Sturmian bounds for H₈⁷⁺ as a piece of the square lattice

Nuclei 1–8, each of charge 1, are fixed in the xy plane at (0,2), (1,2), (2,0), (2,1), (2,2), (2,3), (3,2) and (4,2), in units of 1.5. An electron in ℝ³, at distances r₁, …, r₈ from them, has H = −½Δ − 1/r₁ − … − 1/r₈ in atomic units. We enclose its ground energy E.

Bounds are rounded outwards (lower ones down, upper ones up), and the ratios Mv/v up for E's lower bound and down for its upper one. Gaps and percentages of −E come from the printed bounds.

The point group C₂v makes the sites within {1,8} and {2,7} equivalent. The table gives the distances Rᵢⱼ, the potential of the other charges Zⱼ, and ⟨H⟩ (rounded up) in each nucleus's own 1s orbital. Distances, overlaps and matrices are shown rounded, but used unrounded.
site | to 1 | to 2 | to 3 | to 4 | to 5 | to 6 | to 7 | to 8 | Σ Zⱼ/Rᵢⱼ | 1s energy
1 | 0 | 1.5 | 4.24 | 3.35 | 3 | 3.35 | 4.5 | 6 | 2.22 | −2.63
2 | 1.5 | 0 | 3.35 | 2.12 | 1.5 | 2.12 | 3 | 4.5 | 3.13 | −3.41
3 | 4.24 | 3.35 | 0 | 1.5 | 3 | 4.5 | 3.35 | 4.24 | 2.29 | −2.69
4 | 3.35 | 2.12 | 1.5 | 0 | 1.5 | 3 | 2.12 | 3.35 | 3.21 | −3.49
5 | 3 | 1.5 | 3 | 1.5 | 0 | 1.5 | 1.5 | 3 | 3.67 | −3.82
6 | 3.35 | 2.12 | 4.5 | 3 | 1.5 | 0 | 2.12 | 3.35 | 2.76 | −3.12
Site 5 gives E ≤ −3.82, and merging all 8 units of charge gives E ≥ −32.

In the inner product of −½Δ + k²/2, k/rᵢ = Σₙ Pᵢₙ/n, where Pᵢₙ projects on the n² Sturmians of shell n about site i (hydrogen orbitals, all with exponent k). So H ≥ −k²/2 exactly when K = Σ ZᵢPᵢₙ/n is at most k (Birman–Schwinger). Past shell N, replacing 1/n by 1/(N+1) raises K and gives a lower bound on E, while replacing it by 0 gives an upper bound. As Σₙ Pᵢₙ = 1, either leaves a finite matrix.

For N = 1, K ≤ 4 + ½Σ ZᵢPᵢ₁, and that sum's nonzero eigenvalues are those of Mᵢⱼ = S(Rᵢⱼ)Zⱼ, with the overlap S(R) = (1+kR)e^(−kR). For a positive v, the top one lies between the least and greatest (Mv)ᵢ/vᵢ (Collatz–Wielandt). At k = 4.6, S(1.5) = 0.0080, S(2.12) = 0.00062 and the rest are under 0.0005. With v = 1 the greatest ratio is 1.032. So K ≤ 4 + 1.032/2 ≤ 4.6, and E ≥ −10.58.
For the upper bound, K ≥ Σ ZᵢPᵢ₁. At k = 1.73, S(1.5) = 0.268, S(2.12) = 0.119, S(3) = 0.034, S(3.35) = 0.021, S(4.24) = 0.0054, S(4.5) = 0.0037 and the rest are under 0.0005. Here are M, with its columns summed over equivalent sites, and a v:
M | 1,8 | 2,7 | 3 | 4 | 5 | 6 | v | Mv/v
1 | 1.000 | 0.272 | 0.005 | 0.021 | 0.034 | 0.021 | 2 | 1.898
2 | 0.272 | 1.034 | 0.021 | 0.119 | 0.268 | 0.119 | 5 | 1.741
3 | 0.011 | 0.041 | 1 | 0.268 | 0.034 | 0.004 | 2 | 1.912
4 | 0.041 | 0.238 | 0.268 | 1 | 0.268 | 0.034 | 5 | 1.765
5 | 0.069 | 0.537 | 0.034 | 0.268 | 1 | 0.268 | 7 | 1.757
6 | 0.041 | 0.238 | 0.004 | 0.034 | 0.268 | 1 | 4 | 1.832
So K reaches 1.741 ≥ 1.73, and E ≤ −1.49645.

More shells, with k tuned, give these bounds in interval arithmetic. Only functions invariant under C₂v are needed, as the ground state is positive.
N | functions | tail 8/(N+1) | lower | upper | gap/(−E) | time
1 | 6 | 4 | −10.2 | −1.5 | 212% | 60 ms
2 | 20 | 8/3 | −5.84 | −2.30 | 86% | 40 ms
3 | 48 | 2 | −4.64 | −2.99 | 40% | 30 ms
4 | 92 | 8/5 | −4.29 | −3.47 | 20% | 40 ms
6 | 248 | 8/7 | −4.13 | −3.96 | 4.2% | 0.2 s
8 | 520 | 8/9 | −4.111 | −4.074 | 0.90% | 0.4 s
12 | 1540 | 8/13 | −4.1029 | −4.0940 | 0.22% | 4.6 s
13 | 1918 | 4/7 | −4.1023 | −4.0951 | 0.18% | 6.7 s
From N = 8 to 13 the gap falls like N^−3.4. The upper bound passes site 5's −3.82 by N = 6. An uncertified Ritz calculation in 380 Gaussians gives −4.0997.

A cut only misprices the weight beyond it. Here, uncertified, are the N = 13 trial state's weights ⟨Pᵢₙ⟩ in percent, the Gaussians' ⟨1/rᵢ⟩ = −∂E/∂Zᵢ, and the same derivative of the N = 2 lower bound.
site | n=1 | 2 | 3 | 4 | 5 | 6 | 7 | n>7 | ⟨1/rᵢ⟩ | at N=2
1 | 0.2 | 1.5 | 6.5 | 16.6 | 26.3 | 25.8 | 13.9 | 9.2 | 0.343 | 1.05
2 | 9.7 | 21.1 | 32.6 | 25.3 | 7.9 | 1.4 | 0.6 | 1.4 | 0.684 | 1.33
3 | 0.4 | 2.1 | 8.5 | 19.8 | 27.9 | 23.8 | 10.6 | 6.9 | 0.363 | 1.05
4 | 12.7 | 24.6 | 33.4 | 21.9 | 5.1 | 0.8 | 0.4 | 1.1 | 0.744 | 1.34
5 | 44.7 | 37.4 | 13.9 | 2.2 | 1.3 | 0.1 | 0.1 | 0.3 | 1.20 | 2.01
6 | 5.4 | 17.3 | 33.2 | 29.3 | 10.3 | 2.0 | 0.8 | 1.7 | 0.608 | 1.24
So ⟨−½Δ⟩ ≈ −4.100 + 2×0.343 + 2×0.684 + 0.363 + 0.744 + 1.20 + 0.608 ≈ 0.87. Cutting only some sites from 8 shells to 2 drops the lower bound from −4.111 to −4.671 for {1,8} (14% of −E), −4.364 for {3} (6.2%), −4.271 for {2,7} (3.9%), −4.211 for {6} (2.4%), −4.176 for {4} (1.6%) and −4.123 for {5} (0.29%).

Taking one nucleus away, with the others fixed, releases its repulsion less the rise in E:
removed | N | new E | repulsion lost | net energy released
1 | 11 | [−3.7741, −3.7652] | [2.2208, 2.2209] | [1.883, 1.900]
2 | 8 | [−3.535, −3.501] | [3.1298, 3.1299] | [2.528, 2.570]
3 | 14 | [−3.7545, −3.7496] | [2.2899, 2.2900] | [1.937, 1.950]
4 | 11 | [−3.480, −3.468] | [3.2057, 3.2058] | [2.571, 2.591]
5 | 11 | [−3.146, −3.134] | [3.6666, 3.6667] | [2.698, 2.718]
6 | 11 | [−3.566, −3.554] | [2.7613, 2.7614] | [2.213, 2.233]
Losing nucleus 5 provably releases most among these.